Bounds from closed walks for the mass-imbalanced Hubbard model on a chain with four-rings, hexagons and five sites per cell at n = 1

Spin-½ electrons move on an infinite one-dimensional lattice with sites A, B, C, D and E in each cell. Each cell's bonds, with the far end's cell offset in brackets, are of four types:
  α: A–B, B–C, with t↑ = 1, t↓ = 0.2
  β: A–D, C–D, with t↑ = 1, t↓ = 0.2
  γ: D–E, E–D(1), with t↑ = 1, t↓ = 0.2
  δ: B–A(1), C–B(1), with t↑ = 1.5, t↓ = 0.3
Coordination numbers are 3 for A and C, 4 for B and D, and 2 for E.

  H = Σ_bonds [−t↑ T↑_ij − t↓ T↓_ij] + Σ_sites U d_i,

with T↑_ij = c†_i↑ c_j↑ + h.c., T↓_ij = c†_i↓ c_j↓ + h.c., n_i = n_i↑ + n_i↓ and d_i = n_i↑ n_i↓. Here U = 12. There is n = 1 electron per site, with any magnetization, and e is the ground-state energy per site. What do closed walks prove about e and ⟨d⟩?

Bounds are rounded outwards (lower ones down, upper ones up). Gaps come from the printed bounds, as does the percentage after “at least”, which is rounded down.

The Langer–Mattis bound. The lattice is bipartite, with A, C and E on one side and B and D on the other, so averaging over particle–hole conjugation makes every ⟨n_iσ⟩ = ½. Then b_iσ = (2n_i,−σ − 1)c_iσ has {b, b†} = 1 and ⟨{c, b†}⟩ = 0, so c and b obey Pauli's principle as two orbitals would. Since d = (c†b + b†c)/4 + n_σ/2, H is quadratic in them apart from U/4 per site, and a level ε of the spin-up hopping matrix gives the block [[ε, 2.5], [2.5, 0]] for spin up and 0.2 times that for spin down, with U shared in the ratio of the hoppings. Filling the negative levels gives
  e ≥ 3 − avg √(0.36ε² + 9),
where avg is the mean over that matrix's spectrum. Freezing the down spins on either sublattice, with equal probability, puts the up spins in a staggered potential ±6, so
  e ≤ 3 − avg √(0.25ε² + 9).

At wave number k the levels solve ε⁵ − (10.5 + 8 cos k)ε³ + (23.5 + 25 cos k + 1.5 cos 2k)ε = 0. Let w count the walks of j steps to each site, weighted by the product of their t. Then Σw², averaged over the start, is M_2j = avg ε^2j.
  From A (and likewise C), by j:
    1: 1.5 on B(−1); 1 on B, D. Σw² = 4.25.
    2: 4.25 on A; 3 on C(−1); 2.25 on C(−2); 2 on C; 1.5 on A(−1), A(1); 1 on E(−1), E. Σw² = 42.625.
    3: 14.25 on B(−1); 13 on B; 8.25 on D; 5.5 on D(−1); 4.5 on B(−2), B(1); 2.5 on D(1); 2.25 on D(−2). Σw² = 522.1875.
    4: 42.625 on A; 39.25 on C(−1); 28.125 on C(−2); 28 on C; 26.5 on A(−1), A(1); 13.75 on E(−1); 10.75 on E; 7.75 on E(−2); 7 on C(1); 6.75 on C(−3), A(−2), A(2); 2.5 on E(1); 2.25 on E(−3). Σw² ≈ 6898.7.
  From B, by j:
    1: 1.5 on C(−1), A(1); 1 on A, C. Σw² = 6.5.
    2: 6.5 on B; 3 on B(−1), B(1); 2 on D; 1.5 on D(−1), D(1). Σw² = 68.75.
    3: 14.25 on C(−1), A(1); 13 on A, C; 4.5 on C(−2), A(−1), C(1), A(2); 3.5 on E(−1), E; 1.5 on E(−2), E(1). Σw² = 854.125.
    4: 68.75 on B; 45 on B(−1), B(1); 33 on D; 23.75 on D(−1), D(1); 11.25 on B(−2), B(2); 6 on D(−2), D(2). Σw² ≈ 11319.
  From D, by j:
    1: 1 on E(−1), A, C, E. Σw² = 4.
    2: 4 on D; 2 on B; 1.5 on B(−1), B(1); 1 on D(−1), D(1). Σw² = 26.5.
    3: 8.25 on A, C; 5.5 on C(−1), A(1); 5 on E(−1), E; 2.5 on A(−1), C(1); 2.25 on C(−2), A(2); 1 on E(−2), E(1). Σw² = 271.25.
    4: 33 on B; 26.5 on D; 23.75 on B(−1), B(1); 14 on D(−1), D(1); 6 on B(−2), B(2); 3.25 on D(−2), D(2). Σw² = 3404.5.
  From E, by j:
    1: 1 on D, D(1). Σw² = 2.
    2: 2 on E; 1 on E(−1), A, C, A(1), C(1), E(1). Σw² = 10.
    3: 5 on D, D(1); 3.5 on B, B(1); 1.5 on B(−1), B(2); 1 on D(−1), D(2). Σw² = 81.
    4: 13.75 on C, A(1); 10.75 on A, C(1); 10 on E; 7.75 on C(−1), A(2); 6 on E(−1), E(1); 2.5 on A(−1), C(2); 2.25 on C(−2), A(3); 1 on E(−2), E(2). Σw² = 926.
    5: 56.75 on B, B(1); 40.5 on D, D(1); 29.75 on B(−1), B(2); 17.25 on D(−1), D(2); 6 on B(−2), B(3); 3.25 on D(−2), D(3). Σw² = 12180.
Carried on to j = 6, this gives M_2 = (2 × 4.25 + 6.5 + 4 + 2)/5 = 4.2, M_4 = (2 × 42.625 + 68.75 + 26.5 + 10)/5 = 38.1, M_6 = (2 × 522.1875 + 854.125 + 271.25 + 81)/5 = 450.15, M_8 = 5889.325, M_10 ≈ 80320 and M_12 ≈ 1119100. Numbers marked ≈ are rounded from exact fractions, which the later steps use.

In x = ε², the square root has negative even derivatives and positive odd ones. So Gauss's quadrature overestimates its mean, and Radau's, with an extra node at x = 0, underestimates it.
  One Gauss node, at M_2: e ≥ 3 − √(0.36 × 4.2 + 9) ≥ −0.2423.
  One Radau node, at M_4/M_2 = 127/14 with weight M_2²/M_4 = 294/635: 3 − (341/635) × 3 − (294/635)√(0.25 × 127/14 + 9) gives e ≤ −0.1651.
More nodes are zeros of the orthogonal polynomials P_(j+1) = εP_j − a_j P_(j−1), with a_j = 4.2, 341/70, 12195/2387, ≈3.0955, ≈2.7095, ≈6.5790. An equation with ≈ has rounded coefficients, and the nodes solve the exact one. Each sum is of weight × square root, and its bound is certified from unrounded values.
  Gauss, to M_6: 682x² − 9671x + 14634 = 0 at 1.72239 and 12.45796; 0.76921 × 3.10162 + 0.23079 × 3.67217 ≈ 3.23330, so e ≥ −0.2333.
  Radau, to M_8: 14634x² − 252815x + 724942 = 0 at 3.63037 and 13.64549; 0.30440 × 3.00000 + 0.52838 × 3.14763 + 0.16722 × 3.52298 ≈ 3.16546, so e ≤ −0.1654.
  Gauss, to M_10: x³ − 19.985x² + 87.959x − 58.138 ≈ 0 at 0.80085, 5.18593 and 13.99855; 0.52046 × 3.04767 + 0.33244 × 3.29650 + 0.14710 × 3.74693 ≈ 3.23325, so e ≥ −0.2333.
  Radau, to M_12: x³ − 26.564x² + 201.62x − 384.05 ≈ 0 at 2.87782, 9.23352 and 14.45304; 0.25832 × 3.00000 + 0.51102 × 3.11760 + 0.11578 × 3.36279 + 0.11488 × 3.55152 ≈ 3.16546, so e ≤ −0.1654.
Walks of 16, 24 or 32 steps give −0.2333 ≤ e ≤ −0.1654, in <0.1 s. By Radau's rule the lower formula is at most −0.2332.

Anderson's bound instead spreads one cell of H − μN over equivalent terms of an operator h on the sites B0 C0 D0 E0 B1 D1, numbered from 1, and takes its lowest level over all particle numbers. Sites are named by position, so B1 is site B of cell 1. The best weights, at μ = 6, round to
  h = −0.4 T↓_12 − 0.4 T↓_23 − 0.24 T↓_34 − 0.16 T↓_46 − 0.6 T↓_25 − 2 T↑_12 − 2 T↑_23 − 1.33 T↑_34 − 0.67 T↑_46 − 3 T↑_25 + 24 d_2 − 0.07 d_1 + 12.07 d_5 + 12.02 d_3 − 0.02 d_6 + 12 d_4 − 12 n_2 + 0.04 n_1 − 6.04 n_5 − 6.01 n_3 + 0.01 n_6 − 6 n_4.
With 0, 1, 2, … electrons the lowest levels are about 0.00, −13.94, −21.17, −26.58, −31.380, −31.381, −31.377, −31.376, −31.370, −26.57, −21.17, −13.94, 0.00. The proved minimum gives e ≥ [−31.3810 + 6 × 5]/5 = −0.2762. A separate certificate, not shown, has less rounded coefficients, and its own minimum over all particle numbers gives −0.2755.
Below, U varies, and the best bounds' gap is relative to |upper bound|.
U | Langer–Mattis | cluster | upper bound | gap
3 | −0.5942 | −0.7727 | −0.4533 | 31%
6 | −0.4009 | −0.4979 | −0.2934 | 37%
12 | −0.2333 | −0.2755 | −0.1654 | 41%
24 | −0.1233 | −0.1421 | −0.0861 | 43%
48 | −0.0627 | −0.0716 | −0.0435 | 44%
The cluster is better in no row. At large U the two formulas tend to −3.024/|U| and −2.1/|U|.

At U = 12, a matrix-product state of bond dimension 100 improves the upper bound to −0.1795, so at least 20% of the gap between the two 32-step bounds lies on the upper side. Thus −0.2333 ≤ e ≤ −0.1795. The lower bound comes from walks of 32 steps, by a separate certificate that is not shown. Since e is concave in U with slope ⟨d⟩, the chord to U = 24 gives ⟨d⟩ ≥ (−0.1233 + 0.1795)/12 ≥ 0.004, and that to U = 6 gives ⟨d⟩ ≤ (−0.1795 + 0.4009)/6 ≤ 0.037. Uncertified, the lower formula's slope is 0.017, and the best trial state has 0.014.